Two-dimensional H⁻ with a screening length of 15, odd under reflection: a lower bound from the local energy, built term by term

Electrons 1 and 2 move in the xy plane around a fixed nucleus of charge 1. Their distances from it are a and b, and from each other u, and ∇ acts on the coordinates of both. A plasma screens each interaction over a length of 15. E is the lowest level with orbital angular momentum 0 whose spatial wave function is odd under y → −y. In atomic units
  H = −∇²/2 + V, with V = −exp(−a/15)/a − exp(−b/15)/b + exp(−u/15)/u.
A large variational calculation gives E ≈ −0.16539 (computed). The task is to prove a lower bound without a basis set.

For x ≥ 0, 1 − 2x/(2 + x) ≤ exp(−x) ≤ 1 − 12x/(12 + 6x + x²). So for lower bounds V may be replaced by the smaller, rational
  V = −1/a − 1/b + 1/u + 180/(2700 + 90a + a²) + 180/(2700 + 90b + b²) − 2/(30 + u).
The configurations are |a − b| ≤ u ≤ a + b. The cosines of the triangle's angles at 1, 2 and the nucleus are c₁ = (a² + u² − b²)/(2au), c₂ = (b² + u² − a²)/(2bu) and c = (a² + b² − u²)/(2ab). The Cartesian coordinates x₁, y₁, x₂, y₂ are measured from the nucleus. The lowest state is unique and has no nodes beyond those that its symmetry forces, so it is χ times a function of a, b and u that is symmetric in a and b, where χ = x₁y₂ − y₁x₂. As ∇²χ = 0, ∇²(χf) = χΔf, where Δf = ∇²f + 2∇χ·∇f/χ. Then
  |∇a|² = 1, |∇b|² = 1, |∇u|² = 2, ∇a·∇b = 0, ∇a·∇u = c₁, ∇b·∇u = c₂, Δa = 3/a, Δb = 3/b, Δu = 6/u.

The local energy of φ = χ exp(−S) is
  W = Hφ/φ = V + ΔS/2 − |∇S|²/2.
For any state ψ of this form, integration by parts gives ⟨ψ|H − W|ψ⟩ = ∫|∇ψ − ψ∇φ/φ|²/2 ≥ 0, so E ≥ inf W (Barta's inequality). Here S must be finite inside the region. It may have cusps, but no kink across a surface, which would add a delta function to W. W is concave in the coefficients of S, so optimizing them is a convex problem with one constraint for each configuration, and only a few constraints are active. Adding a multiple of f to S changes W at the rate Δf/2 − ∇S·∇f. It can raise the best bound by at most its coefficient times the sum of these rates, weighted by the active constraints' Lagrange multipliers. Limits are for ε → 0⁺. Where W diverges, the constraint is that its leading coefficient is not negative, and the rates are those of that coefficient. The rates use the printed coefficients. Multipliers and optimized values are only computed. The multipliers add up to 1, apart from those where W diverges, and negligible ones are left out. “Proved” means that W ≥ the bound, with its denominators cleared, was verified rigorously for all configurations by Bernstein subdivision. Proved bounds are rounded down, and the gaps and their percentages come from the bounds and E as printed.

Start with S = α(a + b) + βu, for which
  W = (3α − 2)/(2a) + (3α − 2)/(2b) + (3β + 1)/u − α² − β² − αβc₁ − αβc₂ + 180/(2700 + 90a + a²) + 180/(2700 + 90b + b²) − 2/(30 + u).
With β = 0.004 and α = 0.67, E ≥ −0.46 is proved, which leaves a gap of 0.29 to the computed E.
At the optimum, the active constraints are:
  (1) a = 3035, b = 3035, u = 70 (1° apart as seen from the nucleus): multiplier 0.99
  (2) a = 1500, b = 1500, u = 3000 (in line on opposite sides of the nucleus): multiplier 0.01
  (3) a = 5 + ε, b = ε, u = 5 (electron 2 at the nucleus, in line on the same side of the nucleus): εW → 3α/2 − 1, multiplier 0.89
Constraint (1) lies on a = b, where
  W = −β²(4b² − u²)/(4b²) + (3α − 2)/b + (3β + 1)/u + 360/(2700 + 90b + b²) − 2/(30 + u) − (α + 0.5βu/b)².

Each new term comes from a scan of simple ones, with constants sized from the variational wave function. Every candidate in turn is added, with all the coefficients roughly optimized, and one is picked by how much of the gap it closes, with a penalty for a long Δf. The other candidates shown are sampled afterwards, favouring those that gain, but leaving out any that beat it or nearly tie. Pairs of the candidates shown are tried too, though some may be skipped. A pair is kept only if it looks clearly better than those tried that include the term picked and have no tiny coefficient. The search also tries dropping a term that it added earlier, or changing any constant in it. These tries are reported only when they are adopted.

Round 1. About 110 candidates are tried for a term γf, including these:
  f = (b − u)²/(20 + a)² + (a − u)²/(20 + b)².
  f = u²/(a + b), Δf = 16/(a + b) − 3u²/(a(a + b)²) − 3u²/(b(a + b)²) − 4u(c₁ + c₂)/(a + b)² + 4u²/(a + b)³.
  f = au/(a + u) + bu/(b + u).
  f = ln(500 + u²), Δf = 16/(500 + u²) − 8u²/(500 + u²)².
  f = ln(3 + a − b + u) + ln(3 − a + b + u), Δf = 3/(a(3 + a − b + u)) − 3/(b(3 + a − b + u)) + 6/(u(3 + a − b + u)) − 2(2 + c₁ − c₂)/(3 + a − b + u)² − 3/(a(3 − a + b + u)) + 3/(b(3 − a + b + u)) + 6/(u(3 − a + b + u)) − 2(2 − c₁ + c₂)/(3 − a + b + u)².
  f = ab/(a + b), Δf = 3a/(b(a + b)) + 3b/(a(a + b)) − 5a/(a + b)² − 5b/(a + b)² + 4ab/(a + b)³.
One more from the sample is left out, because its weighted sum of rates is unreliable.
With all the coefficients optimized again:
  f | rates at (1), (2), (3) | weighted sum | best γ | bound
  (b − u)²/(20 + a)² + (a − u)²/(20 + b)² | −0.000048, −0.000026, −0.024 | −0.021 | no gain (meaning under about 1% of what is left to gain)
  u²/(a + b) | 0.00096, −1.3, −1.5 | −1.3 | −0.10 | −0.444
  au/(a + u) + bu/(b + u) | 0.035, −0.90, 1.5 | 1.4 | 0.22 | −0.351
  ln(500 + u²) | 0.00020, −0.00090, 0 | 0.00019 | no gain
  ln(3 + a − b + u) + ln(3 − a + b + u) | −0.00022, −0.00090, 0.38 | 0.34 | no gain
  ab/(a + b) | −0.33, −0.34, 1.5 | 1.0 | 0.20 | −0.336
Keep ab/(a + b), so that S = α(a + b) + βu + γab/(a + b).
With γ = 0.2, β = 0 and α = 0.471, E ≥ −0.337 is proved, which leaves a gap of 0.17.
At the optimum, the active constraints are:
  (1) a = 1/ε² + 1/ε, b = 1/ε, u = 1/ε² (both far away, in line on the same side of the nucleus): W → −α² − αγ − β² + βγ − γ²/2, multiplier 0.65
  (2) a = 1/ε² + 0.5/ε, b = 0.5/ε, u = 1/ε² + 1/ε (both far away, in line on opposite sides of the nucleus): W → −α² − 2αβ − αγ − β² − βγ − γ²/2, multiplier 0.35
  (3) a = 1.185ε, b = 0.185ε, u = 1.37ε (both at the nucleus, in line on opposite sides of the nucleus): the coefficient of 1/ε in W, multiplier 0.12

Round 2. About 110 candidates are tried for a term δf, including these:
  f = 1/(50 + a + u) + 1/(50 + b + u), Δf = −3/(a(50 + a + u)²) − 6/(u(50 + a + u)²) + 2(3 + 2c₁)/(50 + a + u)³ − 3/(b(50 + b + u)²) − 6/(u(50 + b + u)²) + 2(3 + 2c₂)/(50 + b + u)³.
  f = 1/(30 + a + b), Δf = −3/(a(30 + a + b)²) − 3/(b(30 + a + b)²) + 4/(30 + a + b)³.
  f = ln(50 + u²), Δf = 16/(50 + u²) − 8u²/(50 + u²)².
  f = ln(30 + u), Δf = 6/(u(30 + u)) − 2/(30 + u)².
  f = ln(30 + a + b), Δf = 3/(a(30 + a + b)) + 3/(b(30 + a + b)) − 2/(30 + a + b)².
  f = u², Δf = 16. It makes ε²W → −4δ² at a = 1/ε + 5, b = 5, u = 1/ε, so δ = 0.
  f = u²/(a + b).
With all the coefficients optimized again:
  f | rates at (1), (2), (3) | weighted sum | best δ | bound
  1/(50 + a + u) + 1/(50 + b + u) | 0, 0, −0.0055 | −0.00066 | −130 | −0.285
  1/(30 + a + b) | 0, 0, −0.010 | −0.0012 | −330 | −0.239
  ln(50 + u²) | 0, 0, 0 | 0 | no gain
  ln(30 + u) | 0, 0, 0.073 | 0.0088 | 3.2 | −0.313
  ln(30 + a + b) | 0, 0, 0.31 | 0.037 | 10 | −0.235
  u²/(a + b) | 1.54, −1.14, −4.99 | 0.0032 | no gain
Keep ln(30 + a + b), so that S = α(a + b) + βu + γab/(a + b) + δ ln(30 + a + b).
With δ = 10, γ = 0.54, β = −0.009 and α = 0.13, E ≥ −0.238 is proved, which leaves a gap of 0.073.
At the optimum, the active constraints are:
  (1) a = 2.75, b = 2.65, u = 5.4 (in line on opposite sides of the nucleus): multiplier 0.51
  (2) a = 1/ε² + 1/ε, b = 1/ε, u = 1/ε² (both far away, in line on the same side of the nucleus): W → −α² − αγ − β² + βγ − γ²/2, multiplier 0.49
  (3) a = 1/ε + ε, b = ε, u = 1/ε (electron 2 at the nucleus, electron 1 far away, in line on the same side of the nucleus): εW → 3α/2 + 3γ/2 − 1, multiplier 0.25

Round 3. About 110 candidates are tried for a term ηf, including these:
  f = 1/(10 + a + b), Δf = −3/(a(10 + a + b)²) − 3/(b(10 + a + b)²) + 4/(10 + a + b)³.
  f = ln(50 + (a − b)²), Δf = 6(a − b)/(a(50 + (a − b)²)) − 6(a − b)/(b(50 + (a − b)²)) + 4/(50 + (a − b)²) − 8(a − b)²/(50 + (a − b)²)².
  f = ab/(10 + a + b), Δf = 3a/(b(10 + a + b)) + 3b/(a(10 + a + b)) − 5a/(10 + a + b)² − 5b/(10 + a + b)² + 4ab/(10 + a + b)³.
  f = (a − u)²/(5 + a + u)² + (b − u)²/(5 + b + u)².
  f = (b − u)³/(2 + a)² + (a − u)³/(2 + b)².
  f = ln(50 + a²) + ln(50 + b²), Δf = 8/(50 + a²) − 4a²/(50 + a²)² + 8/(50 + b²) − 4b²/(50 + b²)².
  f = au/(a + u) + bu/(b + u).
With all the coefficients optimized again:
  f | rates at (1), (2), (3) | weighted sum | best η | bound
  1/(10 + a + b) | 0.00040, 0, 0 | 0.00020 | 8.7 | −0.233
  ln(50 + (a − b)²) | 0.040, 0, 0 | 0.020 | 0.31 | −0.231
  ab/(10 + a + b) | −0.014, −0.68, 1.5 | 0.035 | 0.46 | −0.222
  (a − u)²/(5 + a + u)² + (b − u)²/(5 + b + u)² | −0.018, 0, 0 | −0.0092 | −0.47 | −0.231
  (b − u)³/(2 + a)² + (a − u)³/(2 + b)² | 0.95, −4.6, 4.5 | −0.64 | −0.014 | −0.230
  ln(50 + a²) + ln(50 + b²) | 0.029, 0, 0 | 0.015 | 0.38 | −0.230
  au/(a + u) + bu/(b + u) | −0.155, −0.570, 1.5 | 0.017 | 0.27 | −0.231
Keep ab/(10 + a + b), so that S = α(a + b) + βu + γab/(a + b) + δ ln(30 + a + b) + ηab/(10 + a + b).
With η = 0.46, δ = 14, γ = 0.2, β = 0 and α = 0.007, E ≥ −0.223 is proved, which leaves a gap of 0.058.
The search went further, but those steps are left out, as each gained little or was not proved.

In all, S = 0.007(a + b) + 0.2ab/(a + b) + 14 ln(30 + a + b) + 0.46ab/(10 + a + b)
gives E ≥ −0.223. The gap is 20% of the first one. Optimized, all the terms give −0.222, and leaving out one that was added earlier would give:
  without ab/(a + b): −0.253
  without ln(30 + a + b): −0.292